Two-electron density-matrix bounds for NaAlH₂ with Al–H at 2.3 Å, (6e, 10o)

The model geometry is planar C2v, with these bond lengths in Å: Na–Al 2.92; each Al–H 1.62. Angle: H1–Al–H2 108°. From there Al–H1 and Al–H2 are set to 2.3 Å, the pieces moving rigidly. H is the Coulomb Hamiltonian of 6 electrons in the 10 natural orbitals of a ¹A₁ CASSCF/cc-pVDZ solution, with 10 inner orbitals (6 a₁, 2 b₁, 2 b₂) kept full. This finite model is defined by its integrals in double precision, and its lower bounds say nothing about the continuum.

Orbitals (C2v labels; main atomic weights; outer means beyond the valence shells):
1 (a₁): σ(Na–Al, Al–H); Al 3s 67%, H 1s 27%
2 (b₂): σ(Al–H); H 1s 64%, Al 3p 35%
3 (a₁): σ(Na–Al); Al 3p 48%, H 1s 26%
4 (a₁): σ*(Al–H); H 1s 46%, Al 3p 26%
5 (b₂): σ*(Al–H); Al 3p 64%, H 1s 36%
6 (b₁): Al 3pπ
7 (a₁): σ*(Na–Al); Na 3s 53%, Al 3p 21%, non-valence 16%
8 (b₂), 9 (a₁): outer Al d
10 (b₁): partly outer

The determinant Φ with occupations |2220000000⟩ lies at −404.8019 hartree. E is H's lowest singlet eigenvalue, in millihartree (mEh) from there, and −E will be called the correlation energy. How closely does each positivity condition bound E, and what does it forbid?

Energy bounds are rounded outwards (lower ones down, upper ones up). The gaps and percentages that follow come from the printed numbers, and are rounded down where marked ≥.

⟨H⟩ is linear in the one- and two-electron density matrices (the moments), so its minimum under conditions that every state obeys is a lower bound, here certified in interval arithmetic. The minimizing moments are called the optimum. With annihilators a, occupations n = a†a and their total N, ⟨B†B⟩ ≥ 0 for any linear combination B of monomials aa (D), a†a† (Q) or a†a (G). For aaa (T1) or a†aa (T2), the three-electron terms cancel in ⟨B†B + BB†⟩ ≥ 0. The moments are spin-invariant, and obey the sum rules ⟨X(N − 6)⟩ = ⟨XS_z⟩ = 0 for X = 1 or a†a. So the 6 electrons form 6 singlet and 9 triplet pairs, and the 14 holes 28 and 63. The 821 distinct moments fill blocks of these sizes.
operators | A₁ | A₂ | B₁ | B₂
D, Q, spin 0 | 24 | 6 | 10 | 15
D, Q, spin 1 | 14 | 6 | 10 | 15
G, spin 0 | 38 | 12 | 20 | 30
G, spin 1 | 38 | 12 | 20 | 30
T1, spin 1/2 | 105 | 60 | 70 | 95
T1, spin 3/2 | 30 | 30 | 26 | 34
T2, spin 1/2 | 320 | 180 | 212 | 288
T2, spin 3/2 | 135 | 90 | 96 | 129

H couples Φ by V = 84 mEh to a function with occupations |2111100000⟩ that lies Δ = 652 above it, so those two alone reach about Δ/2 − √(V² + Δ²/4) = −11. Full CI (1,338 ¹A₁ functions) gives a state Ψ with the leading weights |2220000000⟩ 0.863, |2111100000⟩ 0.023, |2022000000⟩ 0.018, |1121100000⟩ 0.011, |2020200000⟩ 0.0082, |1210020000⟩ 0.0081 and occupations 1.933, 1.896, 1.885, 0.113, 0.080, 0.045, 0.022, 0.013, 0.008, 0.006. Ψ proves E ≤ −90.827 and is numerically exact, so a lower bound's gap to that is its own slack. Among cheaper upper bounds, CISD (86 functions) gives −82.8, CISDT (334 functions) gives −84.8 and CISDTQ (820 functions) gives −90.61.

In the ladder, Pauli caps each spin orbital at one electron. An eigenvalue is the least value of a condition's mean square over B with coefficients of norm 1, and the last column has those below −10⁻⁵ of the next two conditions, at each optimum.
conditions | E ≥ | gap | gap over −E | seconds | eigenvalues
D | −1289 | 1198.173 | 1319% | 0.3 | Q −2.0, G −5.9
D+Pauli | −1071 | 980.173 | 1079% | 0.3 | Q −0.97, G −2.7
DQ | −344 | 253.173 | 279% | 0.3 | G −1.2, T1 −0.38
DG | −107.16 | 16.333 | 18% | 0.4 | Q −0.035, T1 −0.039
DQG | −105.41 | 14.583 | 16% | 0.4 | T1 −0.016, T2 −0.025
DQG+T1 | −100.56 | 9.733 | 11% | 1 | T2 −0.011
DQG+T2 | −91.474 | 0.647 | 0.71% | 8.1 | T1 −0.00017
DQG+T1+T2 | −91.460 | 0.633 | 0.70% | 8.8 | –

D alone lets orbital 2 [σ(Al–H)] hold 2.95 electrons, and Pauli closes 18% of the D gap.

The D+Pauli optimum violates Q, for example on orbitals 1 [σ(Na–Al, Al–H)] and 2 [σ(Al–H)]. Take B₁ = a†₁↑a†₁↓ and B₂ = a†₂↑a†₂↓.
rounded mean of | Ψ | D+Pauli
B₁†B₁ = (1−n₁↑)(1−n₁↓) = 1 − n₁↑ − n₁↓ + n₁↑n₁↓ | 0.014 | 0.148
B₂†B₂ = (1−n₂↑)(1−n₂↓) = 1 − n₂↑ − n₂↓ + n₂↑n₂↓ | 0.030 | 0.109
B₁†B₂ = a₁↓a₁↑a†₂↑a†₂↓ = a†₂↑a†₂↓a₁↓a₁↑ | 0.011 | −0.884
In the last column the cross term's size exceeds the Cauchy–Schwarz limit √(0.148×0.109) = 0.127. For B = B₁ + B₂, ⟨B†B⟩ = 0.148 + 0.109 − 2×0.884 = −1.511, against 0.066 in Ψ. In all, Q closes 74% of the D+Pauli gap. Imposing this 2×2 block alone gives E ≥ −1036, or 4.8% of the gain from Q. All of Q on these 2 orbitals gives E ≥ −1001, or 9.6% of that gain.

The DQ optimum violates G, for example on orbitals 1 [σ(Na–Al, Al–H)] and 2 [σ(Al–H)]. Take B₁ = a†₂↓a₁↓ and B₂ = a†₁↑a₂↑.
rounded mean of | Ψ | DQ
B₁†B₁ = n₁↓(1−n₂↓) = n₁↓ − n₁↓n₂↓ | 0.050 | 0.251
B₂†B₂ = (1−n₁↑)n₂↑ = n₂↑ − n₁↑n₂↑ | 0.032 | 0.048
B₁†B₂ = a†₁↓a₂↓a†₁↑a₂↑ = a†₁↑a†₁↓a₂↓a₂↑ | 0.011 | −0.363
In the last column the cross term's size exceeds the Cauchy–Schwarz limit √(0.251×0.048) = 0.110. For B = B₁ + B₂, ⟨B†B⟩ = 0.251 + 0.048 − 2×0.363 = −0.427, against 0.104 in Ψ. In all, G closes 94% of the DQ gap. Imposing this 2×2 block alone gains next to nothing. All of G on these 2 orbitals gains next to nothing.

The DG optimum violates Q, for example on orbitals 2 [σ(Al–H)], 3 [σ(Na–Al)] and 4, 5 [σ*(Al–H)]. Take B₁ = a†₅↑a†₅↓, B₂ = a†₄↑a†₄↓, B₃ = a†₂↑a†₂↓ and B₄ = a†₃↑a†₃↓.
rounded mean of | Ψ | DG
B₁†B₁ = (1−n₅↑)(1−n₅↓) = 1 − n₅↑ − n₅↓ + n₅↑n₅↓ | 0.937 | 0.933
B₂†B₂ = (1−n₄↑)(1−n₄↓) = 1 − n₄↑ − n₄↓ + n₄↑n₄↓ | 0.922 | 0.921
B₃†B₃ = (1−n₂↑)(1−n₂↓) = 1 − n₂↑ − n₂↓ + n₂↑n₂↓ | 0.030 | 0.039
B₄†B₄ = (1−n₃↑)(1−n₃↓) = 1 − n₃↑ − n₃↓ + n₃↑n₃↓ | 0.032 | 0.035
B₁†B₂ = a₅↓a₅↑a†₄↑a†₄↓ = a†₄↑a†₄↓a₅↓a₅↑ | 0.020 | 0.022
B₁†B₃ = a₅↓a₅↑a†₂↑a†₂↓ = a†₂↑a†₂↓a₅↓a₅↑ | −0.093 | −0.107
B₁†B₄ = a₅↓a₅↑a†₃↑a†₃↓ = a†₃↑a†₃↓a₅↓a₅↑ | −0.068 | −0.053
B₂†B₃ = a₄↓a₄↑a†₂↑a†₂↓ = a†₂↑a†₂↓a₄↓a₄↑ | −0.132 | −0.139
B₂†B₄ = a₄↓a₄↑a†₃↑a†₃↓ = a†₃↑a†₃↓a₄↓a₄↑ | −0.080 | −0.105
B₃†B₄ = a₂↓a₂↑a†₃↑a†₃↓ = a†₃↑a†₃↓a₂↓a₂↑ | 0.017 | −0.009
For B = B₁ + B₂ + 4B₃ + 3B₄, the last column gives ⟨B†B⟩ = 0.933 + 0.921 + 16×0.039 + 9×0.035 + 2×0.022 − 8×0.107 − 6×0.053 − 8×0.139 − 6×0.105 − 24×0.009 = −0.295, against 0.387 in Ψ. In all, Q closes 11% of the DG gap. Imposing this 4×4 block alone gives E ≥ −107.11, or 2.9% of the gain from Q. All of Q on these 4 orbitals gives E ≥ −107.11, or 2.9% of that gain.

The DQG optimum violates T1, for example on orbitals 1 [σ(Na–Al, Al–H)], 2 [σ(Al–H)], 3 [σ(Na–Al)] and 4 [σ*(Al–H)]. Take B₁ = a₄↓a₂↑a₁↑ and B₂ = a₄↓a₃↑a₂↑ (braces are anticommutators).
rounded mean of | Ψ | DQG
{B₁†, B₁} = n₁↑n₂↑n₄↓ + (1−n₁↑)(1−n₂↑)(1−n₄↓) = 1 − n₁↑ − n₂↑ − n₄↓ + n₁↑n₂↑ + n₁↑n₄↓ + n₂↑n₄↓ | 0.0180 | 0.0268
{B₂†, B₂} = n₂↑n₃↑n₄↓ + (1−n₂↑)(1−n₃↑)(1−n₄↓) | 0.0104 | 0.0056
{B₁†, B₂} = −[n₂↑n₄↓ − (1−n₂↑)(1−n₄↓)]a†₁↑a₃↑ = (1 − n₂↑ − n₄↓)a†₁↑a₃↑ | 0.0112 | 0.0160
In the last column the cross term's size exceeds the Cauchy–Schwarz limit √(0.0268×0.0056) = 0.0123. For B = B₁ − 2B₂, ⟨B†B + BB†⟩ = 0.0268 + 4×0.0056 − 4×0.0160 = −0.0148, against 0.0148 in Ψ. In all, T1 closes 33% of the DQG gap. Imposing this 2×2 block alone gives E ≥ −105.38, or 0.6% of the gain from T1. All of T1 on these 4 orbitals gives E ≥ −105.37, or 0.8% of that gain.

The DQG optimum violates T2, for example on orbitals 1 [σ(Na–Al, Al–H)], 2 [σ(Al–H)] and 3 [σ(Na–Al)]. Take B₁ = a†₂↓a₃↑a₁↑ and B₂ = a†₁↓a₃↑a₂↑.
rounded mean of | Ψ | DQG
{B₁†, B₁} = n₁↑(1−n₂↓)n₃↑ + (1−n₁↑)n₂↓(1−n₃↑) = n₂↓ − n₁↑n₂↓ + n₁↑n₃↑ − n₂↓n₃↑ | 0.0297 | 0.0212
{B₂†, B₂} = (1−n₁↓)n₂↑n₃↑ + n₁↓(1−n₂↑)(1−n₃↑) | 0.0155 | 0.0050
{B₁†, B₂} = −[n₃↑ + (1−n₃↑)]a†₁↑a†₁↓a₂↓a₂↑ = −a†₁↑a†₁↓a₂↓a₂↑ | −0.0111 | −0.0137
In the last column the cross term's size exceeds the Cauchy–Schwarz limit √(0.0212×0.0050) = 0.0103. For B = B₁ + 2B₂, ⟨B†B + BB†⟩ = 0.0212 + 4×0.0050 − 4×0.0137 = −0.0136, against 0.0473 in Ψ. In all, T2 closes 96% of the DQG gap. Imposing this 2×2 block alone gains next to nothing. All of T2 on these 3 orbitals gives E ≥ −105.38, or 0.2% of the gain from T2.

The DQG+T1 optimum violates T2, for example on orbitals 1 [σ(Na–Al, Al–H)] and 3 [σ(Na–Al)]. Take B₁ = a†₃↓a₃↑a₁↑ and B₂ = a†₁↓a₃↑a₁↑.
rounded mean of | Ψ | DQG+T1
{B₁†, B₁} = n₁↑n₃↑(1−n₃↓) + (1−n₁↑)(1−n₃↑)n₃↓ = n₃↓ + n₁↑n₃↑ − n₁↑n₃↓ − n₃↑n₃↓ | 0.0161 | 0.0181
{B₂†, B₂} = n₁↑(1−n₁↓)n₃↑ + (1−n₁↑)n₁↓(1−n₃↑) | 0.0104 | 0.0021
{B₁†, B₂} = −[n₁↑n₃↑ − (1−n₁↑)(1−n₃↑)]a†₁↓a₃↓ = (1 − n₁↑ − n₃↑)a†₁↓a₃↓ | 0.0081 | 0.0093
In the last column the cross term's size exceeds the Cauchy–Schwarz limit √(0.0181×0.0021) = 0.0062. For B = B₁ − 2B₂, ⟨B†B + BB†⟩ = 0.0181 + 4×0.0021 − 4×0.0093 = −0.0107, against 0.0253 in Ψ. In all, T2 closes 93% of the DQG+T1 gap. Imposing this 2×2 block alone gives E ≥ −100.50, or 0.7% of the gain from T2. All of T2 on these 2 orbitals gives E ≥ −100.50, or 0.7% of that gain.

The optima's moments, here and above, are uncertified. In this selection, n with no arrow counts both spins, and S is an orbital's spin.
rounded mean of | Ψ | DQG+T1+T2 | DQG+T1 | DQG | DQ
n₁ | 1.933 | 1.931 | 1.926 | 1.917 | 1.463
n₂ | 1.896 | 1.894 | 1.877 | 1.874 | 1.056
n₃ | 1.885 | 1.882 | 1.857 | 1.861 | 1.253
n₄ | 0.113 | 0.115 | 0.128 | 0.125 | 0.748
n₅ | 0.080 | 0.081 | 0.087 | 0.092 | 0.444
n₆ | 0.045 | 0.045 | 0.057 | 0.058 | 0.430
n₇ | 0.022 | 0.023 | 0.027 | 0.028 | 0.271
n₈ | 0.013 | 0.013 | 0.016 | 0.015 | 0.065
n₉ | 0.008 | 0.009 | 0.013 | 0.019 | 0.159
n₁₀ | 0.006 | 0.007 | 0.012 | 0.012 | 0.110
a†₄↑a†₄↓a₂↓a₂↑ | −0.132 | −0.132 | −0.133 | −0.141 | 0.220
a†₅↑a†₅↓a₂↓a₂↑ | −0.093 | −0.093 | −0.108 | −0.107 | −0.226
a†₆↑a†₆↓a₃↓a₃↑ | −0.083 | −0.083 | −0.079 | −0.073 | −0.047
S₄·S₅ | −0.027 | −0.027 | −0.026 | −0.024 | 0.030
S₂·S₃ | −0.018 | −0.018 | −0.017 | −0.019 | −0.043

So −91.460 ≤ E ≤ −90.827. CISD provably holds at least 82.8/105.41 ≥ 78.5% of the correlation energy by DQG, and 82.8/91.460 ≥ 90.5% by DQG+T1+T2.